Cutting a C₂₂H₁₄ hydrocarbon with three hexagons and two heptagons into fragments: lower bounds in the Hubbard model

The molecule is C₂₂H₁₄, with the SMILES C1=CC=C2C(=C3C=CC=C4C=CC5=CC=CC=C2C5=C43)C=C1. Its 22 carbons, numbered in that order, have one π orbital each, and the 26 bonds are 1–2–…–20, 21–22, 1–22, 4–18, 5–21, 6–20, 10–20 and 13–19. The Hamiltonian is H = −t Σ hᵢⱼ + U Σ nᵢ↑nᵢ↓, where hᵢⱼ = Σσ (c†ᵢσ cⱼσ + h.c.) hops along a bond. Here t = 1 and U = 8, so energies are in units of t.

We bound E₀, the lowest energy of this finite lattice model with 22 π electrons, using interacting pieces of at most six atoms.

Bounds are rounded outwards (lower ones down, upper ones up). Gaps and percentages come from the printed numbers.

From above, the best determinant found, which breaks spin symmetry with |n↑ − n↓| up to 0.94, gives −5.915 and a matrix-product state of bond dimension 300 gives E₀ ≤ −7.970, with a hopping energy of −15.2. For a lower bound, put xᵢ = nᵢ − 1 and qᵢ = xᵢ²/2. Since Σxᵢ = 0, the on-site terms equal 8Σqᵢ, and any multiple μΣxᵢ can be subtracted. If H is cut into pieces, E₀ is at least the sum of their lowest eigenvalues, each taken over all electron numbers N and spins S (Anderson's bound).

Start with the stars (an atom and its neighbours). Each term is shared equally among those of the 22 pieces that contain it. Here μ = 0. Like pieces share a row.

piece | how many | N, S | energy ≥
−(1/2)(h₁₂ + h₂₃) + (8/3)(q₁ + q₂ + q₃) | 6 | 3, 1/2 | −0.4988
−(1/2)(h₂₃ + h₃₄) + (8/3)(q₂ + q₃) + 2q₄ | 8 | 3, 1/2 | −0.5282
−(1/2)(h₃₄ + h₄₅ + h₄,₁₈) + (8/3)q₃ + 2(q₄ + q₅ + q₁₈) | 4 | 4, 1 | −0.7844
−(1/2)(h₆,₂₀ + h₁₀,₂₀ + h₁₉,₂₀) + 2(q₆ + q₁₀ + q₁₉ + q₂₀) | 2 | 4, 1 | −0.8137
−(1/2)(h₉,₁₀ + h₁₀,₁₁ + h₁₀,₂₀) + (8/3)(q₉ + q₁₁) + 2(q₁₀ + q₂₀) | 2 | 4, 1 | −0.7546

So E₀ ≥ −6×0.4988 − 8×0.5282 − 4×0.7844 − 2×0.8137 − 2×0.7546 = −13.4926. The pieces' ground states disagree: ⟨h₃₄⟩ is 0.78 in {3, 4, 5, 18} but 1.03 in {2, 3, 4} (the trial state has 0.41), and ⟨q₁₉⟩ is 0.050 in {6, 10, 19, 20} but 0.121 in {13, 18, 19, 20} (the trial state has 0.049). Moving a little of a term to the piece where it contributes the higher energy raises the sum.

The next table tunes the shares, then adds a free-electron piece that spans the whole graph (its minimum is −Σ|one-electron levels|), and then lets overlapping pieces trade terms Sᵢ·Sⱼ, xᵢxⱼ and longer hops that cancel in the sum. Each entry has its own tuned μ.

pieces | how many | atoms in each | equal | tuned | free piece | trades | gap/hopping energy | seconds
bonds | 26 | 2 | −24.35 | −24.12 | −21.28 | −21.28 | 88% | 5.7
stars | 22 | 3–4 | −13.50 | −10.60 | −10.60 | −10.52 | 17% | 13
connected triples | 38 | 3 | −15.01 | −12.62 | −12.62 | −12.58 | 30% | 20
connected sets of four | 66 | 4 | −14.55 | −10.10 | −10.10 | −9.83 | 12% | 390
bonds with all their neighbours | 26 | 4–6 | −12.79 | −9.61 | −9.61 | −9.38 | 9.3% | 170

For the bonds with all their neighbours, the three steps remove 66%, 0% and 5% of the equal shares' gap.

Here is a whole certificate on the bonds, with the shares from the column “tuned” rounded. Here μ = 0. A piece's slack is its mean in the trial state less its bound.

piece | copies | N, S | energy ≥ | slack
−h₁₂ + 4q₁ + 2.8q₂ | 1 | 2, 0 | −0.925 | 0.744
−h₁,₂₂ + 4q₁ + 2.8q₂₂ | 1 | 2, 0 | −0.925 | 0.393
−h₂₃ + 5.2q₂ + 1.6q₃ | 1 | 2, 0 | −0.925 | 0.373
−h₃₄ + 6.4q₃ + 0.4q₄ | 1 | 2, 0 | −0.925 | 0.761
−h₄₅ + 3.5q₄ + 3.2q₅ | 1 | 2, 0 | −0.934 | 0.803
−h₄,₁₈ + 4.1q₄ + 2.7q₁₈ | 1 | 2, 0 | −0.925 | 0.539
−h₅₆ + 4.5q₅ + 2.3q₆ | 1 | 2, 0 | −0.925 | 0.773
−h₅,₂₁ + 0.3q₅ + 6.4q₂₁ | 1 | 2, 0 | −0.934 | 0.466
−h₆₇ + 1.5q₆ + 5.3q₇ | 1 | 2, 0 | −0.925 | 0.560
−h₆,₂₀ + 4.2q₆ + 2.6q₂₀ | 1 | 2, 0 | −0.925 | 0.716
−h₇₈ + 2.7q₇ + 4.1q₈ | 1 | 2, 0 | −0.925 | 0.569
−h₈₉ + 3.9q₈ + 2.8q₉ | 1 | 2, 0 | −0.934 | 0.507
−h₉,₁₀ + 5.2q₉ + 1.6q₁₀ | 1 | 2, 0 | −0.925 | 0.637
−h₁₀,₁₁ + 2q₁₀ + 4.8q₁₁ | 1 | 2, 0 | −0.925 | 0.635
−h₁₀,₂₀ + 4.4q₁₀ + 2.3q₂₀ | 1 | 2, 0 | −0.934 | 0.702
−h₁₁,₁₂ + 3.2q₁₁ + 3.6q₁₂ | 1 | 2, 0 | −0.925 | 0.505
−h₁₂,₁₃ + 4.4q₁₂ + 2.3q₁₃ | 1 | 2, 0 | −0.934 | 0.610
−h₁₃,₁₄ + q₁₃ + 5.8q₁₄ | 1 | 2, 0 | −0.925 | 0.765
−h₁₃,₁₉ + 4.7q₁₃ + 2q₁₉ | 1 | 2, 0 | −0.934 | 0.649
−h₁₄,₁₅ + 2.2q₁₄ + 4.6q₁₅ | 1 | 2, 0 | −0.925 | 0.379
−h₁₅,₁₆ + 3.4q₁₅ + 3.3q₁₆ | 1 | 2, 0 | −0.934 | 0.737
−h₁₆,₁₇ + 4.7q₁₆ + 2.1q₁₇ | 1 | 2, 0 | −0.925 | 0.385
−h₁₇,₁₈ + 5.9q₁₇ + 0.9q₁₈ | 1 | 2, 0 | −0.925 | 0.749
−h₁₈,₁₉ + 4.4q₁₈ + 2.3q₁₉ | 1 | 2, 0 | −0.934 | 0.798
−h₁₉,₂₀ + 3.7q₁₉ + 3.1q₂₀ | 1 | 2, 0 | −0.925 | 0.688
−h₂₁,₂₂ + 1.6q₂₁ + 5.2q₂₂ | 1 | 2, 0 | −0.925 | 0.710

So E₀ ≥ −0.925 − 0.925 − 0.925 − 0.925 − 0.934 − 0.925 − 0.925 − 0.934 − 0.925 − 0.925 − 0.925 − 0.934 − 0.925 − 0.925 − 0.934 − 0.925 − 0.934 − 0.925 − 0.934 − 0.925 − 0.934 − 0.925 − 0.925 − 0.934 − 0.925 − 0.925 = −24.122. The slacks add up to 16.153, which is this certificate's gap up to rounding, and 5% of that lies in the piece on {4, 5}. The best entry in the table of all the cuts gives −9.38 ≤ E₀ ≤ −7.970.